Combining N-representability conditions on a budget: 7 electrons in 8 orbitals of ScSi at 3.85 Å

ScSi, with its nuclei 3.85 Å apart along z. We keep 7 electrons in 8 localized ROHF/def2-TZVP orbitals of the quartet, and freeze the other 28. Filled in the mean field: 1 = s(Si), 2 = s(Sc). Half filled: 3 = px(Si), 4 = py(Si), 5 = dz²(Sc). Empty: 6 = pz(Si), 7 = dx²−y²(Sc), 8 = dyz(Sc).

H = Σ h_pq E_pq + ½ Σ (pq|rs)(E_pq E_rs − δ_qr E_ps), where E_pq = a_p†a_q + b_p†b_q, and a and b annihilate up and down electrons. Our bounds are for this finite model, defined by these rounded integrals, with h_pq = h_qp, (pq|rs) = (qp|rs) = (rs|pq) and all others zero. Repulsion integrals under 3 were replaced by their mean field. All energies are in millihartree.
h11 = −2006, h22 = −1314, h33 = −1638, h44 = −1638, h55 = −1474, h66 = −1645, h77 = −1433, h88 = −1452, h12 = −57, h15 = −1, h16 = 68, h25 = −37, h26 = 145, h48 = 4, h56 = 29
(11|11) = 408, (11|22) = 149, (11|33) = 358, (11|44) = 358, (11|55) = 141, (11|66) = 357, (11|77) = 134, (11|88) = 138, (22|22) = 227, (22|33) = 145, (22|44) = 145, (22|55) = 283, (22|66) = 161, (22|77) = 280, (22|88) = 280, (33|33) = 349, (33|44) = 310, (33|55) = 138, (33|66) = 307, (33|77) = 132, (33|88) = 135, (44|44) = 349, (44|55) = 138, (44|66) = 307, (44|77) = 132, (44|88) = 136, (55|55) = 583, (55|66) = 163, (55|77) = 515, (55|88) = 536, (66|66) = 343, (66|77) = 154, (66|88) = 159, (77|77) = 550, (77|88) = 508, (88|88) = 550
(12|12) = 5, (13|13) = 76, (14|14) = 76, (16|16) = 77, (25|25) = 9, (26|26) = 23, (27|27) = 10, (28|28) = 10, (34|34) = 19, (36|36) = 19, (46|46) = 19, (56|56) = 6, (57|57) = 24, (58|58) = 15, (78|78) = 21
(11|12) = 7, (11|15) = −8, (11|16) = 3, (11|25) = 10, (11|26) = −60, (11|48) = −11, (11|56) = −17, (22|12) = 4, (22|15) = 5, (22|16) = −24, (22|26) = 16, (22|48) = 5, (22|56) = 10, (33|12) = 7, (33|15) = −6, (33|25) = 8, (33|26) = −49, (33|48) = −8, (33|56) = −14, (44|12) = 7, (44|15) = −6, (44|25) = 8, (44|26) = −49, (44|48) = −10, (44|56) = −14, (55|15) = 10, (55|16) = −26, (55|26) = 34, (55|48) = 11, (55|56) = 42, (66|12) = 8, (66|15) = −4, (66|25) = 10, (66|26) = −54, (66|48) = −7, (66|56) = −14, (77|15) = 9, (77|16) = −24, (77|25) = −8, (77|26) = 37, (77|48) = 11, (77|56) = 33, (88|15) = 9, (88|16) = −25, (88|26) = 35, (88|27) = −5, (88|48) = 12, (88|56) = 37, (88|57) = 11
(12|16) = −19, (12|26) = −4, (13|23) = 3, (13|35) = −3, (14|18) = −4, (14|24) = 3, (14|45) = −3, (15|16) = −7, (23|36) = −5, (24|46) = −5, (25|26) = −4, (26|48) = 3, (26|56) = 8, (27|57) = −6, (27|67) = 3, (28|58) = 3, (28|68) = 3, (28|78) = −5, (58|78) = −6

What is the best lower bound on the energy E of the lowest quartet that we can find, if the conditions that we add to P, Q and G may cost 6000 in all? The variational 2-RDM (two-electron reduced density matrix) lower bound, or bootstrap, is a semidefinite program. Its unknowns are the one- and two-body moments (expectation values), and it minimizes ⟨H⟩ under conditions that the true state meets. The moments that it finds, the minimizer, need not be those of any state. They can be taken real, and averaged over spin rotations and the changes of orbitals' signs that leave H unchanged. For an open shell, averaging over rotations makes the program smaller but the bound weaker. We start with the sum rules ⟨N⟩ = 7, ⟨E_pq N⟩ = 7⟨E_pq⟩ and ⟨S²⟩ = 15/4, and with ⟨O†O⟩ ≥ 0 for every O that removes two electrons (the P condition), adds two (Q) or moves one (G).

For orbital 1, say, α1 = a1†a1, β1 = b1†b1, α1′ = 1 − α1, n1 = E11, q1 = n1 − 1, S1 is its spin, and z1, s1 and d1 project on zero, single and double occupation. A configuration lists the number of electrons in each orbital. The upper bound comes from a truncated configuration-interaction (CI) trial state, here CI in the configurations 22111000, 02111200, 21111100 and 20111200, at −6914.322. Its main configurations, with their weights rounded down, are 22111000 97.5%, 02111200 1.4%, 21111100 0.76%, 20111200 0.24%. We build several such states with the help of full CI, which is affordable here, and pick one with a small error. Full CI also guides the search, by showing how much is left to gain. Numbers are computed in floating point unless they are called proved. Proved bounds are rounded outwards. Unproved energies and gains can be off by 1 in their last digit, as we round them so that they add up. Working uses the printed numbers, an expectation value given without working uses the unrounded moments, and a 0 may be a small number rounded.

P, Q and G give −6928.937, which leaves a gap of 14.615. We show a few of the moments, rounded, in units of 10⁻³. We mostly pick ones that differ a lot from the trial state's, or that a test below depends on.
moment | meaning | trial state | minimizer
q4 | excess electrons in py(Si) | 0 | −99
q5 | excess electrons in dz²(Sc) | 0 | −356
s5 | dz²(Sc) singly occupied | 1000 | 641
z1 | s(Si) empty | 14 | 33
q5n8 | excess electrons in dz²(Sc) times electrons in dyz(Sc) | 0 | −276
S1·S3 | spin correlation of s(Si) and px(Si) | 0 | 14
E62 | an electron from s(Sc) to pz(Si) | −41 | −263
Against the trial state, the minimizer changes the terms of H that move no electrons by +40.66. Among the others, it saves most on moving an electron from s(Sc) to pz(Si) (−23.50).

Erdahl's T1 condition is ⟨O†O + OO†⟩ ≥ 0 for any sum O of products of three annihilators. The three-body terms cancel. T2 is like T1, but for products of a creator followed by two annihilators. The negative eigenvalues of the whole T1 matrix, over spin orbitals, add up to −723 in those units, with most weight on products of the orbitals 267 (9%), 146 (7%), 136 (6%) and 236 (6%). Those of T2 add up to −3066, led by 2†26 (4%), 6†26 (3%), 2†16 (3%) and 6†46 (2%).

To find the numbered tests, we scan thousands of simple inequalities at the minimizer, and pick a few that it breaks, favouring short ones with a large estimated gain.

(1) The spin of px(Si) can couple to s(Si) only while that holds one electron, and S1·S3 is −¾ in a singlet and ¼ in a triplet. So S1·S3 ≤ ¼ s1.
⟨¼ s1 − S1·S3⟩ = ¼(5) − 14 = −12.75, which is impossible. The trial state gives 0.

(2) X = α3 + β3 + α4 + β4 − α1′ − 1 takes integer values, so X(X − 1) ≥ 0.
⟨½X(X − 1)⟩ = ⟨1 + 2 α1′ − α3 − β3 − α4 − β4 − α1′α3 − α1′β3 − α1′α4 − α1′β4 + α3β3 + α3α4 + β3α4 + α3β4 + β3β4 + α4β4⟩ = 1000 + 2(36) − 469 − 469 − 451 − 451 − 16 − 25 − 20 − 28 + 1 + 268 + 134 + 134 + 268 + 2 = −50, which is impossible. The trial state gives 0.

(3) X = q5 + n7 + n8, the electrons in dz²(Sc), dx²−y²(Sc) and dyz(Sc) less 1, takes integer values, so X² ≥ X.
⟨X⟩ = ⟨q5 + n7 + n8⟩ = −356 + 241 + 318 = 203
⟨X²⟩ = ⟨1 + n7 + n8 − s5 + 2 d7 + 2 d8 + 2 q5n7 + 2 q5n8 + 2 n7n8⟩ = 1000 + 241 + 318 − 641 + 2(5) + 2(6) + 2(−200) + 2(−276) + 2(60) = 108
⟨½X(X − 1)⟩ = ½(108) − ½(203) = −47.5, which is impossible. The trial state gives 0.

(4) W = S1·S7 − 3 S1·S3 vanishes unless s(Si) has an unpaired electron. If only orbital 7 has one too, W ≥ −¾, and if only 3 has, W ≥ −¾. If both have, W is −½ in the quartet and ½ ± ½√13 in the doublets. So, rounding down, W ≥ −(11/8) s1.
⟨(11/8) s1 + S1·S7 − 3 S1·S3⟩ = (11/8)(5) + 4 − 3(14) ≈ −31, which is impossible. The trial state gives 0.

T2′ extends T2 by letting each of its two squares add its own single annihilators, on any of the same orbitals, to O. Braces limit O to some orbitals. Three sets in braces give the orbitals for each of O's three factors. Doublet or quartet limits O to that spin. We can ask that a few orbitals have a positive reduced density matrix, with only the electron numbers and spins that the other orbitals can complete. Its higher moments are new unknowns, shared with any other condition on those orbitals.
A condition's cost is its number of Lagrange multipliers: one for an equation or inequality, and r(r + 1)/2 for each spin block with r rows, which makes 6304 for P, Q and G. Its least eigenvalue is that of its matrix at the current minimizer, in the moments' units, with a row for each distinct product of operators. Its gain is the rise in the bound when we add it and solve again. A density matrix has a row for each allowed state. Higher moments are chosen to make the least eigenvalue as large as possible, even where kept conditions share them.
These are the candidates, each tried on its own. Some come from the tests. The others are of types drawn at random, with any orbitals picked from many choices for a large estimated gain, at this minimizer or at the one with another candidate added.
condition | cost | least eigenvalue | gain
(a) density matrix of {5,7,8} | 104 | −0.47 | 1.006
(b) density matrix of {1,3,7} | 104 | −1.7 | 1.183
(c) T1 on {1,2,3,4,6} | 875 | −21 | 2.049
(d) density matrices of {1,2,5,6} and {2,3,5,6} | 1756 | −0.83 | 3.093
(e) quartet T2 on {1,2,4,6}†{1,5,6,7,8}{2,5,6,7,8} | 1830 | −8.9 | 0.368
(f) T2 on {1,3,4,5} | 2380 | −19 | 1.938
(g) T2′ on {1,3,4,5} | 2928 | −20 | 1.940
(h) T2 on {1,2,8}†{1,2,5}{2,3,4,6} | 2976 | −18 | 2.709

Do the gains add? We try some pairs.
conditions | cost | sum of their gains | gain together
(a) and (b) | 208 | 2.189 | 2.391
(a) and (f) | 2484 | 2.944 | 3.239
(a) and (g) | 3032 | 2.946 | 3.240
(a) and (h) | 3080 | 3.715 | 3.774
(b) and (c) | 979 | 3.232 | 2.809
(b) and (d) | 1860 | 4.276 | 4.188
(b) and (g) | 3032 | 3.123 | 2.065
(c) and (d) | 2631 | 5.142 | 4.020
(c) and (e) | 2705 | 2.417 | 2.244
(d) and (e) | 3586 | 3.461 | 3.101
(e) and (f) | 4210 | 2.306 | 2.291
(g) and (h) | 5904 | 4.649 | 2.783
Of these pairs, (g) and (h) overlap most, by 1.866. (a) and (f) help each other most, by 0.295.

These are all the combinations that fit the budget and leave no room for another candidate.
conditions | cost | sum of their gains | gain together
(a), (b), (c), (d) and (e) | 4669 | 7.699 | 5.668
(a), (b), (c), (d) and (f) | 5219 | 9.269 | 6.707
(a), (b), (c), (d) and (g) | 5767 | 9.271 | 6.708
(a), (b), (c), (d) and (h) | 5815 | 10.040 | 6.902
(a), (b), (c), (e) and (f) | 5293 | 6.544 | 5.255
(a), (b), (c), (e) and (g) | 5841 | 6.546 | 5.256
(a), (b), (c), (e) and (h) | 5889 | 7.315 | 5.425
(a), (b), (f) and (g) | 5516 | 6.067 | 3.360
(a), (b), (f) and (h) | 5564 | 6.836 | 3.913
(d), (e) and (f) | 5966 | 5.399 | 5.129
(g) and (h) | 5904 | 4.649 | 2.783
We keep (a), (b), (c), (d) and (h). Adding up the separate gains would have made the same choice.

The gap is now 7.713. What is still wrong with the minimizer? The unit is now 10⁻⁴.
moment | meaning | trial state | minimizer
q5 | excess electrons in dz²(Sc) | 0 | −1790
s5 | dz²(Sc) singly occupied | 10000 | 8186
q4n8 | excess electrons in py(Si) times electrons in dyz(Sc) | 0 | −500
S4·S7 | spin correlation of py(Si) and dx²−y²(Sc) | 0 | 229
E62 | an electron from s(Sc) to pz(Si) | −405 | −1513
Against the trial state, the minimizer changes the terms of H that move no electrons by +18.54. Among the others, it saves most on moving an electron from s(Sc) to pz(Si) (−10.37), then a pair from s(Sc) to pz(Si) (−3.72).

The negative eigenvalues of T1 add up to −1648, led by 267 (14%), 446 (10%), 268 (7%) and 146 (7%). Those of T2 add up to −10040, led by 6†27 (5%), 2†26 (3%), 4†27 (2%) and 8†36 (2%).

(5) While dx²−y²(Sc) holds one electron, the other orbitals have spin 1 or 2, to make 3/2 in all. Then S7·S = ½(S² + S7² − (S − S7)²) is 5/4 or −¾. So S7·S ≤ (5/4) s7.
⟨S7·S⟩ = ⟨¾ s7 + S1·S7 + S2·S7 + S3·S7 + S4·S7 + S5·S7 + S6·S7 + S7·S8⟩ = ¾(947) + 9 + 179 + 205 + 229 + 7 + 167 + 69 ≈ 1575
⟨(5/4) s7 − S7·S⟩ = (5/4)(947) − 1575 ≈ −391, which is impossible. The trial state gives 0.

(6) X = q4 + n8, the electrons in py(Si) and dyz(Sc) less 1, takes integer values, so X² ≥ X.
⟨X⟩ = ⟨q4 + n8⟩ = −308 + 1395 = 1087
⟨X²⟩ = ⟨1 + n8 − s4 + 2 d8 + 2 q4n8⟩ = 10000 + 1395 − 9674 + 2(64) + 2(−500) = 849
⟨½X(X − 1)⟩ = ½(849) − ½(1087) = −119, which is impossible. The trial state gives 0.

Leaving out each addition in turn would lose 0.776, 0.001, 0.606, 1.548 and 1.243. For comparison, P, Q and G would leave 10.873 with all of T1 at a cost of 15792, or 3.739 with all of T2′ at a cost of 164856.

For the member of the multiplet with Sz = S, which S₊ annihilates, instead of the average over rotations, P, Q and G alone would cost 18200 and leave an energy gap of 7.614.

For the conditions that we kept, the Lagrange multipliers write H as a constant plus terms with nonnegative expectation values (a sum-of-squares certificate, too long to print). Rounding them and the trial state, checking in exact arithmetic and rounding the result outwards proves −6922.036 ≤ E ≤ −6914.322.
Evaluating the certificate in the trial state shows where the remaining gap is, rounded so as to add up: 1.460 in P, 0.548 in Q, 4.382 in G, 0.212 in T1 on {1,2,3,4,6}, 1.090 in the density matrices of {1,2,5,6} and {2,3,5,6} and 0.021 in T2 on {1,2,8}†{1,2,5}{2,3,4,6}. The other conditions have under 0.001 each. Full CI gives −6915.927, so 1.605 of the gap is the trial state's own error.